Enclosing the natural occupation numbers of o-xylylene

o-Xylylene, C₈H₈, is the planar ring C(CH₂)–C(CH₂)–CH–CH–CH–CH, numbered 1 to 6 in that order, with C7 on C1 and C8 on C2. The ring atoms lie on a circle in the yz plane, with z pointing from its centre to the middle of C1–C2 and numbers increasing from +z towards +y, and outside bonds are radial (120° angles within substituents). Its bonds, and their symmetric copies, are C1–C2 = 1.52, C2–C3 = 1.46, C3–C4 = 1.36, C4–C5 = 1.45, C1–C7 = 1.36 and C–H = 1.09 Å. Ĥ is the Coulomb Hamiltonian of 8 π electrons (48 more are frozen) in 8 orbitals: π₁² π₂² π₃² π₄² of Hartree–Fock (RHF) in cc-pVDZ, and the 4 virtual π combinations closest to the STO-3G space. Its rounded integrals define a finite-basis problem, not the continuum one. Energies are in mEh, with totals counted from E(RHF) = −307.559 Eh. The Fock levels are π₁ −504 (18% each on C1 and C2), π₂ −387 (19% each on C3 and C6), π₃ −386 (21% each on C4 and C5), π₄ −261 (22% each on C7 and C8), π₅ 143 (21% each on C7 and C8), π₆ 299 (20% each on C3 and C6), π₇ 301 (21% each on C4 and C5) and π₈ 472 (19% each on C1 and C2). Percentages are uncertified weights of orbitals on atoms and, below, of vectors in excitations i → a of the RHF determinant (only the largest are listed).

ψ is the lowest of 900 ¹A₁ states (in C₂v), and n₁ ≥ … ≥ n₈ are the eigenvalues of its spin-summed one-electron density matrix. Given sharp floors L under its energy and β under the next level, bound them from the energies E and occupations of trial states φ: configuration interaction truncated by excitation rank. Bounds are rounded outwards. Widths are taken from the printed bounds; other table entries, intermediate steps and diagnostics use unrounded values.

As an exception, sums of occupations come from their rounded bounds. The margin (±) from Weyl's inequality is rounded up.

The second ¹A₁ level (31% π₄² → π₅²), rounded down, is β = 146. A verified Cholesky factorization of Ĥ − β plus a rank-one term proves that only ψ lies below it (this step needs the whole matrix, and is not timed below). A converged Temple bound gives L ≈ −103.3774. By Eckart, the angle between φ and ψ has sin²θ ≤ (E − L)/(β − L). Half of any orbital's occupation is a probability, sin²α, and no measurement separates two states by more than their angle, so α moves by at most θ. By min–max this holds for each n_k.

CISD lies 9.5191 above L, so θ ≤ arcsin √(9.5191/249.377) ≈ 0.1967. Its n₅ = 0.1028 has α = 0.2287, so ψ's lies between 2 sin²(0.2287 − θ) and 2 sin²(0.2287 + θ), in [0.002, 0.341]. Its n₄ = 1.9041 has α = 1.3501, so ψ's lies between 2 sin²(1.3501 − θ) and 2 sin²(1.3501 + θ), in [1.671, 1.999]. Weyl's inequality with the trace distance gives only n₅ = 0.1028 ± 0.391, which does not even prove it positive. The last column divides by the uncertified true n₅ = 0.134.
φ | dimension | ms to find φ | E − L | θ ≤ | true θ (uncertified) | n₄ of φ | of ψ | n₅ of φ | of ψ | width/n₅
RHF | 1 | <0.1 | 103 | 0.700 | 0.39 | 2 | [1.170, 2] | 0 | [0, 0.830] | 6.2
CISD | 81 | 0.4 | 9.52 | 0.197 | 0.095 | 1.9041 | [1.671, 1.999] | 0.1028 | [0.002, 0.341] | 2.5
CISDT | 289 | 3 | 8.74 | 0.189 | 0.089 | 1.9019 | [1.679, 1.998] | 0.1050 | [0.003, 0.332] | 2.5
CISDTQ | 611 | 18 | 0.336 | 0.0367 | 0.013 | 1.8758 | [1.838, 1.909] | 0.1325 | [0.098, 0.172] | 0.55
CISDTQ5 | 819 | 41 | 0.268 | 0.0328 | 0.011 | 1.8755 | [1.842, 1.906] | 0.1327 | [0.101, 0.168] | 0.50
CISDTQ56 | 891 | 69 | 0.00331 | 0.00365 | 0.0011 | 1.8743 | [1.8707, 1.8779] | 0.1340 | [0.1303, 0.1377] | 0.055

With CISDTQ56's θ ≤ 0.00365:
occupation | φ's natural orbital | in φ | α | in ψ
n₁ | 100% π₁ | 1.9558 | 1.4215 | [1.9536, 1.9579]
n₂ | 99% π₂ | 1.9313 | 1.3844 | [1.9286, 1.9340]
n₃ | 100% π₃ | 1.9298 | 1.3823 | [1.9270, 1.9325]
n₄ | 99% π₄ | 1.8743 | 1.3174 | [1.8707, 1.8779]
n₅ | 100% π₅ | 0.1340 | 0.2618 | [0.1303, 0.1377]
n₆ | 100% π₇ | 0.0689 | 0.1867 | [0.0662, 0.0716]
n₇ | 100% π₆ | 0.0671 | 0.1843 | [0.0645, 0.0698]
n₈ | 100% π₈ | 0.0388 | 0.1398 | [0.0368, 0.0409]

The weak occupations, from n₅ on, add up to [0.297, 0.320], while 8 less the others gives [0.297, 0.321]. Between 0.02 and 1.98, a common rule for choosing active orbitals, lie n₁ to n₈, and provably no others. Lowering L by 0.1 would widen n₅ to [0.114, 0.156], by 1 to [0.077, 0.205] and by 10 to [0.008, 0.394].